A strict-correlation bound on the ground state of six electrons hopping on 11 sites of a square lattice

A finite lattice model has six spin-polarized electrons, at most one per site. The sites are A (1,0), B (0,1), C (1,1), D (2,1), E (0,2), F (1,2), G (2,2), H (3,2), J (4,2), K (2,3), L (3,3):

    A
  B C D
  E F G H J
      K L

The screened pair energy 200 exp(−r/2)/r is rounded to w = 121, 70, 37, 29, 17, 15, 13, 9, 7, 6 at squared distances r² = 1, 2, 4, 5, 8, 9, 10, 13, 16, 17. A trap 36r² around G gives the rounded site energies v = A 180, B 180, C 72, D 36, E 144, F 36, G 0, H 36, J 144, K 36, L 72. With n_i counting the particles on site i, the Hamiltonian is Ĥ = T + Σ v_i n_i + W, where W is the total repulsion and T hops with amplitude −t = −30 along the bonds AC, BC, BE, CD, CF, DG, EF, FG, GH, GK, HJ, HL, KL. E₀ is its lowest eigenvalue.

Bounds are rounded outwards (lower ones down, upper ones up). Gaps come from the printed numbers.

The pair energies are
   B   C   D   E   F   G   H   J   K   L
A 70 121  70  29  37  29  17   9  13   9
B    121  37 121  70  29  13   6  17   9
C        121  70 121  70  29  13  29  17
D             29  70 121  70  29  37  29
E                121  37  15   7  29  13
F                    121  37  15  70  29
G                        121  37 121  70
H                            121  70 121
J                                 29  70
K                                    121

Upper bounds. Without hopping, the best configuration (list of occupied sites) is ADEJKL, with repulsion 523 and site energy 612, so E₀ ≤ 1135. A trial vector from diagonalizing 462 states gives E₀ ≤ 1017.11, with ⟨n⟩ = A 0.67, B 0.09, C 0.34, D 0.86, E 0.69, F 0.26, G 0.20, H 0.34, J 0.89, K 0.88, L 0.77 (rounding makes them total 5.99). Gaps are relative to the 117.89 that hopping gains.

Lower bounds. For any potential u, Ĥ = (T + Σ (v_i + u_i) n_i) + (W − Σ u_i n_i). The first part describes free fermions, and is at least the sum of its lowest filled levels, which are rounded down here. The second is classical, and is at least its minimum over the 462 configurations.
1. Take u = 0. The filled levels sum to −51.52 + 3.22 + 31.49 + 32.28 + 41.76 + 91.33 = 148.56. The classical minimum is 523, at ADEJKL. So E₀ ≥ 671.56 (gap 293%).
2. Take u = −v, which leaves bare hopping. The filled levels sum to −81.47 − 59.56 − 27.30 − 22.45 − 16.36 + 0.00 = −207.14. The classical minimum is 523 + 612 = 1135, at ADEJKL. So E₀ ≥ 927.86 (gap 76%).
3. Take the mean field of the trial occupations, Σ_{j≠i} w_ij ⟨n_j⟩, rounded and shifted: u = (10, 94, 185, 93, 0, 185, 276, 224, 8, 92, 113). The filled levels sum to 104.25 + 116.85 + 128.18 + 143.55 + 178.70 + 189.72 = 861.25. The classical minimum is 782 − 902 = −120, at ABFGHL. So E₀ ≥ 741.25 (gap 234%).
4. Maximize over u, which is Kohn–Sham theory with the strictly correlated functional, and round: u = (7, 8, 137, 124, 24, 148, 200, 147, 0, 125, 94). The filled levels sum to 100.41 + 117.71 + 135.48 + 144.77 + 167.76 + 178.95 = 845.08. The classical minimum is 698 − 559 = 139, at ABDFHK (tied with ACEGJL, ADEFHK, ADEGJL, ADFJKL, BDFHJK, BDFJKL and CDEJKL). So E₀ ≥ 984.08 (gap 28%).

Before u is rounded, mixtures of the free ground states and of the classical minima share one density, A 0.60, B 0.37, C 0.38, D 0.79, E 0.60, F 0.45, G 0.38, H 0.34, J 0.81, K 0.62, L 0.66 (uncertified). The determinant of the filled levels is itself a trial state, with energy at most 1045.7. The gap of 33.03 has two sources: the trial vector lies 11.91 above step 4's sum of levels and 21.12 above its classical minimum. Eight of the vector's likeliest configurations are
configuration | repulsion W | Σu | W − Σu above its minimum | probability
ADEJKL | 523 | 374 | 10 | 0.191
CDEJKL | 643 | 504 | 0 | 0.114
ADFJKL | 637 | 498 | 0 | 0.095
ADEHJK | 574 | 427 | 8 | 0.073
CDEHJK | 698 | 557 | 2 | 0.043
ADEGJL | 588 | 449 | 0 | 0.041
ADFHJK | 694 | 551 | 4 | 0.035
ADEHKL | 672 | 521 | 12 | 0.034

Changing the hopping, with u optimized anew and each gap relative to that hopping's gain:
t | E₀ ≥, with u = 0 | E₀ ≥, best u | E₀ ≤ | gap
2 | 738.6 | 1132.75 | 1133.46 | 46%
8 | 733.2 | 1110.92 | 1118.03 | 42%
20 | 706.1 | 1046.09 | 1067.77 | 32%
30 | 671.5 | 984.08 | 1017.11 | 28%
80 | 420.9 | 652.41 | 713.86 | 15%
200 | −368.7 | −167.60 | −99.06 | 5.6%